Six quantum particles joined as a network of 8 bonds: bounds from springs

Six distinguishable particles of mass 1, except that number 5 has mass 2, move in the three-dimensional continuum at zero total momentum. They are bonded along 12, 13, 15, 23, 24, 26, 34, 36, and H = Σpᵢ²/2mᵢ + Σ_bonds v(r), with ħ = 1. Bound the ground-state energy E for v = √r and v = r.

Bounds are rounded outwards (lower ones down, upper ones up), and the constants in their formulas in the safe direction. Percentages come from the printed numbers.

If the kinetic energy is at least Σap², with each p conjugate to its bond, then E is at least the sum of the lowest levels e(a) of ap² + v. The naive split divides each particle's 1/2m equally among its bonds. Any springs kr²/2 on the bonds give a split that wastes nothing: if their ground state has ⟨r²⟩ = (3/2)D on a bond, then a = kD²/2 and p = Σₗ⟨rₗ·r⟩pₗ/⟨r²⟩ (optimized Hall–Post). In the tables D, a and e are rounded down in turn, and sums count each bond of a row. For k = 1 the normal modes' z = ω² solve (z − 2)(z − 5)(2z³ − 17z² + 37z − 14) = 0, and are 0.477, 2, 2.82, 5, 5.20, so Σω = ΣD ≈ 8.301.
bonds | naive a | D | a
12, 13 | 1/6 + 1/8 = 7/24 | 1.02137 | 0.52159
15 | 1/6 + 1/4 = 5/12 | 1.09902 | 0.60392
23 | 1/8 + 1/8 = 1/4 | 0.89442 | 0.39999
24, 26, 34, 36 | 1/8 + 1/4 = 3/8 | 1.06626 | 0.56845

For v = √r, scaling gives e(a) ≥ 1.83339 a^(1/5). The best springs obey k ∝ 1/D^(3/4), solved by iteration (0.04 s) and rounded.
bond | naive e | e at k = 1 | tuned k | D | a | e
12 (×2) | 1.432 | 1.60961 | 0.9 | 1.07674 | 0.52171 | 1.60968
15 | 1.538 | 1.65748 | 0.82 | 1.20788 | 0.59817 | 1.65432
23 | 1.389 | 1.52638 | 1 | 0.93048 | 0.43289 | 1.55070
24 (×4) | 1.506 | 1.63754 | 0.86 | 1.14102 | 0.55982 | 1.63254
Summing over bonds gives E ≥ 11.815 (naive), 12.95324 (k = 1) and 12.95454 (tuned k). Parabolas α + 0.22 kr²/2 that touch v lie above it, so envelope theory gives Σα + (3/2)Σω ≤ 8.230 + 11.677 × √0.22, and E ≤ 13.707. A Gaussian with variances sD has ⟨H⟩ ≤ 2.91909/s + 10.1152 s^(1/4), so E ≤ 13.013 at s = 1.12. Write it as exp(−ρ²/4s). Any function of this hyperradius ρ sees at most −0.778424∇² + 5.20521 √ρ in 15 dimensions, the operator that reproduces those terms, so E ≤ 12.998. A sum of 50 Gaussians reaches 12.976 (14 s).
Thus 12.95454 ≤ E ≤ 12.976. Relative to the best upper bound, the three splits fall short by 8.9%, 0.18% and 0.17%, and the envelope misses by 5.6%. Tuning the springs closes 6% of the gap left at k = 1.

For v = r, scaling gives e(a) ≥ 2.3381 a^(1/3). The best springs obey k ∝ 1/√D, solved by iteration (0.04 s) and rounded.
bond | naive e | e at k = 1 | tuned k | D | a | e
12 (×2) | 1.550 | 1.88208 | 0.93 | 1.05816 | 0.52066 | 1.88096
15 | 1.746 | 1.97631 | 0.89 | 1.16235 | 0.60122 | 1.97336
23 | 1.472 | 1.72271 | 1 | 0.91766 | 0.42104 | 1.75241
24 (×4) | 1.686 | 1.93684 | 0.91 | 1.11264 | 0.56327 | 1.93093
Summing over bonds gives E ≥ 13.062 (naive), 15.21054 (k = 1) and 15.21141 (tuned k). Parabolas α + 0.807 kr²/2 that touch v lie above it, so envelope theory gives Σα + (3/2)Σω ≤ 5.372 + 11.956 × √0.807, and E ≤ 16.113. A Gaussian with variances sD has ⟨H⟩ ≤ 2.98889/s + 13.2652 √s, so E ≤ 15.256 at s = 0.588. Functions of its hyperradius see at most −0.797038∇² + 3.48258 ρ in 15 dimensions, so E ≤ 15.244. A sum of 50 Gaussians reaches 15.227 (2.9 s).
Thus 15.21141 ≤ E ≤ 15.227. Relative to the best upper bound, the three splits fall short by 14%, 0.11% and 0.10%, and the envelope misses by 5.8%. Tuning the springs closes 5% of the gap left at k = 1.